Weighted clusters for the spin-1 bilinear-biquadratic model on the simplex-decorated NbO net, J = (1, 1, 1), b = 0.8

Spins 1 sit on the infinite NbO net with every site replaced by a fully connected group of sites, one for each of its bonds. Its 3D cell has twelve sites (A1 to A12), and A7(−1,−1,0) is A7 shifted by (−1,−1,0) cells. Each cell's 24 bonds form three symmetry classes:
class 1, J₁ = 1: A1–A3, A1–A4, A2–A3, A2–A4, A5–A6, A5–A8, A6–A7, A7–A8, A9–A10, A9–A12, A10–A11, A11–A12 (making squares)
class 2, J₂ = 1: A1–A2, A3–A4, A5–A7, A6–A8, A9–A11, A10–A12 (making dimers)
class 3, J₃ = 1: A1–A7(−1,−1,0), A2–A5, A3–A9, A4–A11(−1,0,−1), A6–A10(0,1,0), A8–A12(0,0,−1) (making dimers)
H = Σ J [Sᵢ·Sⱼ + b (Sᵢ·Sⱼ)²] counts each bond once, with b = 0.8 and ħ = 1. Bound the ground-state energy per site, e.

Bounds are rounded outwards (lower ones down, upper ones up), and a tiny safety margin can shift even round values. Gaps and percentages come from the printed numbers.

Let c₁, c₂, c₃ be the means of ⟨S·S⟩ over each class and q₁, q₂, q₃ those of ⟨(S·S)²⟩ over each class. Then e = c₁ + 0.5 c₂ + 0.5 c₃ + 0.8 q₁ + 0.4 q₂ + 0.4 q₃. One bond has S·S = −2, −1, 1 at total spin 0, 1, 2, with levels 1.2, −0.2, 1.8. Term by term, e ≥ −2 × 0.2 = −0.4000.

Any state bounds e from above. These repeat a unit along the given cell vectors, perhaps with commuting or disjoint gates on top, so that interval arithmetic can evaluate them on the infinite lattice.
optimized unit | repeated by | e ≤
24 unentangled spins | (1,1,0) (1,0,1) (0,1,1) | 1.5334
three 8-site clusters | (1,1,0) (1,0,1) (0,1,1) | 1.025 + 10⁻⁶
one 8-site and one 4-site cluster joined by two 3-site and three 2-site gates | (1,0,0) (0,1,0) (0,0,1) | 1.0034

For Anderson's cluster bound, spread one cell's total couplings, 12 for c₁, 6 for c₂, 6 for c₃, 9.6 for q₁, 4.8 for q₂ and 4.8 for q₃, over the matching terms in a cluster, to make an operator W. Averaged over its symmetry copies, ⟨W⟩ = 12e in the ground state, so e ≥ λ/12 for its lowest eigenvalue λ. The weights can be tuned, and other terms added with weights that cancel over equivalent places, since neither changes that average. These are five of 26 clusters tried with tuned weights, each the best trade-off of bound and simplicity in its size range, except IV, picked as a weaker contrast:
I, A1 with its four neighbours: A1, A7(−1,−1,0), A2, A3, A4
II, a class-2 bond with its four neighbours: A1, A2, A3, A4, A5, A7(−1,−1,0)
III, a tetrahedron with its four neighbours: A1, A2, A3, A4, A5, A9, A7(−1,−1,0), A11(−1,0,−1)
IV, a class-2 bond with two of its four neighbours and four further sites: A1, A2, A5, A7(−1,−1,0), A6, A8, A6(−1,−1,0), A8(−1,−1,0)
V, a class-2 bond with its four neighbours and four further sites: A1, A2, A3, A4, A5, A7(−1,−1,0), A9, A11(−1,0,−1), A7, A5(−1,−1,0)

The table has certified lower bounds on e, with the number of free weights in brackets. The gap is from a row's best bound to the best trial state's energy, relative to 1.1299, that state's depth below the infinite-temperature energy 32/15.
cluster | sites | bonds by class | equal weights | tuned weights | added pair terms | added four-site terms | gap | seconds
I | 5 | 4+2+1 | 0.5499 | 0.7842 (4) | none free | none free | 19% | 0.2
II | 6 | 4+2+2 | 0.6870 | 0.7844 (2) | none free | none free | 19% | 0.5
III | 8 | 4+2+4 | 0.8654 | none free | none free | none free | 12% | 0.2
IV | 8 | 4+3+2 | 0.1042 | 0.1395 (2) | none free | none free | 76% | 0.6
V | 10 | 4+4+4 | 0.6434 | 0.8664 (6) | 0.8684 (14) | not run | 12% | 17
On V, tuned weights close 62% of the gap from 0.6434 and added pair terms 0.56%. The 6 sites of II beat the 8 of IV by 0.6449.

Number the sites of III from 1 to 8. Equal weights put 3 for c₁ on 1–3, 1–4, 2–3, 2–4; 3 for c₂ on 1–2, 3–4; 1.5 for c₃ on 1–7, 2–5, 3–6, 4–8; 2.4 for q₁ on 1–3, 1–4, 2–3, 2–4; 2.4 for q₂ on 1–2, 3–4; 1.2 for q₃ on 1–7, 2–5, 3–6, 4–8. For total Sᶻ = 0, 1, 2, 3, 4, W's lowest levels are 10.3857, 10.4262, 10.4262, 10.6451, 11.7020, and no other sector goes below the least of them. Interval Cholesky factorization proves W ≥ 10.3856, so e ≥ 0.8654.

The best lower bound is the table's entry for V with added pair terms, whose certificate isn't printed. So 0.8684 ≤ e ≤ 1.0034, which is 0.5300 to 0.6650 below the unentangled state's 1.5334. Diagonalizing 12 sites with periods (1,0,0) (0,1,0) (0,0,1) gives an uncertified 0.8934.
uncertified mean | optimum of cluster V | best trial state | difference × coefficient in e
c₁ | −0.4797 | −0.4663 | 0.0134
c₂ | −0.4221 | −0.4785 | −0.0282
c₃ | −0.7054 | −0.4385 | 0.1335
q₁ | 1.2017 | 1.1899 | −0.0094
q₂ | 1.2046 | 1.1992 | −0.0022
q₃ | 1.1715 | 1.2414 | 0.0280
The last column adds up to 0.1351, which differs from cluster V's gap of 0.1350 owing to rounding.

Reusing cluster III, without added terms, at other values of b gives these bounds, beside some of its uncertified means:
b | e ≥ | q₁ | q₂ | q₃
0.2 | −0.8086 | 1.52 | 1.52 | 2.79
0.4 | −0.1708 | 1.36 | 1.36 | 1.68
0.6 | 0.3764 | 1.24 | 1.24 | 1.28
1 | 1.3388 | 1.19 | 1.19 | 1.12
1.2 | 1.8029 | 1.18 | 1.18 | 1.09
1.6 | 2.7198 | 1.17 | 1.17 | 1.05
Used as a trial state at another b, the original ground state has energy e + (q₁ + 0.5 q₂ + 0.5 q₃)(b − 0.8), which can't be below that row's bound. Since e ≤ 1.0034, b = 1.6 gives q₁ + 0.5 q₂ + 0.5 q₃ ≥ (2.7198 − 1.0034)/0.8 ≥ 2.145 and b = 0.4 gives q₁ + 0.5 q₂ + 0.5 q₃ ≤ (−0.1708 − 1.0034)/(−0.4) ≤ 2.936.